Weighted clusters for the spin-1/2 Heisenberg model on a four-coordinated tetragonal net, J = (1, 1, 1)

Spins 1/2 sit on an infinite four-coordinated tetragonal net. Its 3D cell has eight sites (A1 to A8), and A7(−1,1,0) is A7 shifted by (−1,1,0) cells. Each cell's 16 bonds form three symmetry classes:
class 1, J₁ = 1: A1–A7(−1,1,0), A2–A5(0,1,0), A3–A4, A6–A8(−1,0,0) (making dimers)
class 2, J₂ = 1: A1–A2, A1–A2(0,0,1), A3–A6, A3–A6(0,0,1), A4–A5, A4–A5(0,0,1), A7–A8, A7–A8(0,0,1) (making chains)
class 3, J₃ = 1: A1–A3, A2–A6, A4–A7, A5–A8 (making dimers)
H = Σ J Sᵢ·Sⱼ counts each bond once, with ħ = 1. Bound the ground-state energy per site, e.

Bounds are rounded outwards (lower ones down, upper ones up), and a tiny safety margin can shift even round values. Unless stated otherwise, gaps and percentages come from the printed numbers.

Let c₁, c₂, c₃ be the means of ⟨S·S⟩ over each class. Then e = 0.5 c₁ + c₂ + 0.5 c₃. Adding angular momenta shows c₁ + 2c₂ + c₃ ≥ −3/2 on a four-arm star (A1, A2, A3, A2(0,0,1), A7(−1,1,0)). Multiplying by 0.5 gives e ≥ −0.7500.

Any state bounds e from above. These repeat a unit along the given cell vectors, perhaps with commuting or disjoint gates on top, so that interval arithmetic can evaluate them on the infinite lattice.
optimized unit | repeated by | e ≤
16 unentangled spins | (1,1,0) (1,−1,0) (0,0,1) | −0.5 + 10⁻⁶
16 spins with 32 commuting gates exp(−iθSᶻSᶻ), one a bond, in local axes | (1,1,0) (1,−1,0) (0,0,1) | −0.6394
one 16-site cluster | (1,1,0) (1,−1,0) (0,0,1) | −0.5975
one 16-site cluster joined by four 4-site gates | (1,1,0) (1,−1,0) (0,0,1) | −0.6454

For Anderson's cluster bound, spread one cell's total couplings, 4 for c₁, 8 for c₂ and 4 for c₃, over the matching terms in a cluster, to make an operator W. Averaged over its symmetry copies, ⟨W⟩ = 8e in the ground state, so e ≥ λ/8 for its lowest eigenvalue λ. The weights can be tuned, and other terms added with weights that cancel over equivalent places, since neither changes that average. These are six of 50 clusters tried with tuned weights, each the best trade-off of bound and simplicity in its size range, except V, picked as a weaker contrast:
I, A1 with its four neighbours and one further site: A1, A3, A7(−1,1,0), A4(−1,1,0), A2, A2(0,0,1)
II, A1 with its four neighbours and four further sites: A1, A3, A7(−1,1,0), A4(−1,1,0), A4, A2, A2(0,0,1), A6, A6(0,0,1)
III, A1 with its four neighbours and six further sites: A1, A3, A7(−1,1,0), A4(−1,1,0), A4, A2, A2(0,0,1), A6, A6(0,0,1), A8(−1,1,0), A8(−1,1,1)
IV, A1 with its four neighbours and eight further sites: A1, A3, A7(−1,1,0), A4(−1,1,0), A4, A2, A2(0,0,1), A6, A6(0,0,1), A1(0,0,1), A1(0,0,−1), A5(0,1,0), A5(0,1,1)
V, a class-3 bond with its six neighbours and five further sites: A1, A3, A4, A2, A2(0,0,1), A7(−1,1,0), A6, A6(0,0,1), A1(0,0,1), A1(0,0,−1), A3(0,0,1), A3(0,0,−1), A7
VI, a square with its eight neighbours and four further sites: A1, A2, A6, A3, A1(0,0,−1), A2(0,0,1), A3(0,0,−1), A6(0,0,1), A4, A5(0,1,0), A8(−1,0,0), A7(−1,1,0), A1(0,0,1), A2(0,0,−1), A3(0,0,1), A6(0,0,−1)

The table has certified lower bounds on e, with the number of free weights in brackets. The gap is from a row's best bound to the best trial state's energy, relative to that energy's magnitude, 0.6454.
cluster | sites | bonds by class | equal weights | tuned weights | added pair terms | added four-site terms | gap | seconds
I | 6 | 1+2+2 | −0.8021 | −0.7501 (1) | −0.7501 (2) | none free | 16% | <0.1
II | 9 | 2+4+4 | −0.8013 | −0.7441 (4) | −0.7377 (10) | −0.7377 (58) | 14% | 0.4
III | 11 | 2+6+4 | −0.7724 | −0.7253 (5) | −0.7191 (15) | −0.7188 (111) | 11% | 6
IV | 13 | 4+6+4 | −0.7519 | −0.7133 (6) | −0.6968 (23) | not run | 8.0% | 3
V | 13 | 2+8+6 | −0.8532 | −0.7318 (7) | −0.7179 (25) | not run | 11% | 2
VI | 16 | 4+10+6 | −0.8164 | −0.7157 (4) | −0.7084 (14) | not run | 9.8% | 22
On IV, tuned weights close 36% of the gap from −0.7519 and added pair terms 15%. The 13 sites of IV beat the 16 of VI by 0.0116.

Number the sites of IV from 1 to 13. Each row's terms share its weight evenly.
for | terms | equal weight | mean in a ground state of that W | tuned weight
c₁ | 1–3 | 1 | −0.258 | 1.6
c₁ | 2–5 | 1 | −0.352 | 0.7
c₁ | 6–12, 7–13 | 2 | −0.353 | 1.7
c₂ | 1–6, 1–7 | 8/3 | −0.317 | 4.8
c₂ | 2–8, 2–9 | 8/3 | −0.406 | 1.5
c₂ | 6–11, 7–10 | 8/3 | −0.459 | 1.7
c₃ | 1–2 | 1 | −0.276 | 2.2
c₃ | 3–4 | 1 | −0.657 | 0.2
c₃ | 6–8, 7–9 | 2 | −0.306 | 1.6
Equal weights let c₃ be −0.657 on 3–4 but −0.276 on the equivalent 1–2. Tuning gives these two terms the weights 0.20 and 2.2, and both means become −0.350 in a mixture of the tuned W's lowest states. For total Sᶻ = 1/2, 3/2, 5/2, 7/2, 9/2, W's lowest levels are −5.7077, −5.7077, −5.7077, −5.0811, −3.5886, and no other sector goes below the least of them. With these rounded weights, interval Cholesky factorization proves W ≥ −5.7078, so e ≥ −0.7135. The table's −0.7133 comes from a separate certificate, with the weights tuned to seven decimals.

That optimum still tells apart operators that the lattice makes equivalent. Added terms equalize the sets (a), (b) and (c) in turn, each the best of up to four tried, using eight of the 17 further free weights.
set | added terms | mean just before its turn | weight
(a) | S·S on 1–4 | 0.172 | −1.15
(a) | S·S on 1–5 | 0.193 | −0.6
(a) | S·S on 2–3 | 0.222 | 0.8
(a) | S·S on 8–12, 9–13 | 0.237 | 0.95
(b) | S·S on 1–12, 1–13 | 0.198 | −1.42
(b) | S·S on 3–6, 3–7 | 0.222 | 0.31
(b) | S·S on 5–8, 5–9 | 0.235 | 0.35
(b) | S·S on 10–13, 11–12 | 0.242 | 0.76
(c) | S·S on 1–8, 1–9 | 0.209 | −0.47
(c) | S·S on 2–6, 2–7 | 0.211 | −0.18
(c) | S·S on 8–11, 9–10 | 0.237 | 0.65
The nine earlier weights are now 1.84, 0.45, 1.71, 5.39, 0.73, 1.88, 2.26, 0.03, 1.71. With this rounding, W ≥ −5.5902, so e ≥ −0.6988, a gain of 0.0147. With unrounded weights, the three steps bring 60%, 27% and 13% of the gain. The table's −0.6968 comes from a separate certificate, with all 23 free weights tuned to seven decimals.

The best lower bound is the table's entry for IV with added pair terms, whose certificate isn't printed. So −0.6968 ≤ e ≤ −0.6454, which is 0.1454 to 0.1968 below the unentangled state's −0.5. Quantum Monte Carlo on 1024 sites at temperature 1/40 gives an uncertified −0.6606 ± 0.0002, 70% of the way from the lower bound to the upper.
uncertified mean | optimum of cluster IV | best trial state | difference × coefficient in e
c₁ | −0.3504 | −0.3226 | 0.0139
c₂ | −0.3479 | −0.3120 | 0.0359
c₃ | −0.3473 | −0.3442 | 0.0016
The last column adds up to 0.0514, which is cluster IV's gap.

Retuning cluster IV, without added terms, at other values of J₂ gives these bounds, beside its uncertified means:
J₂ | e ≥ | c₁ | c₂ | c₃
0.25 | −0.5001 | −0.46 | −0.18 | −0.45
0.5 | −0.5556 | −0.43 | −0.26 | −0.42
0.75 | −0.6283 | −0.39 | −0.32 | −0.39
1.25 | −0.8066 | −0.33 | −0.39 | −0.32
1.5 | −0.9055 | −0.31 | −0.40 | −0.29
2 | −1.1136 | −0.27 | −0.43 | −0.25
Used as a trial state at another J₂, the original ground state has energy e + (c₂)(J₂ − 1), which can't be below that row's bound. Since e ≤ −0.6454, J₂ = 2 gives c₂ ≥ (−1.1136 + 0.6454)/1 ≥ −0.469 and J₂ = 0.25 gives c₂ ≤ (−0.5001 + 0.6454)/(−0.75) ≤ −0.193.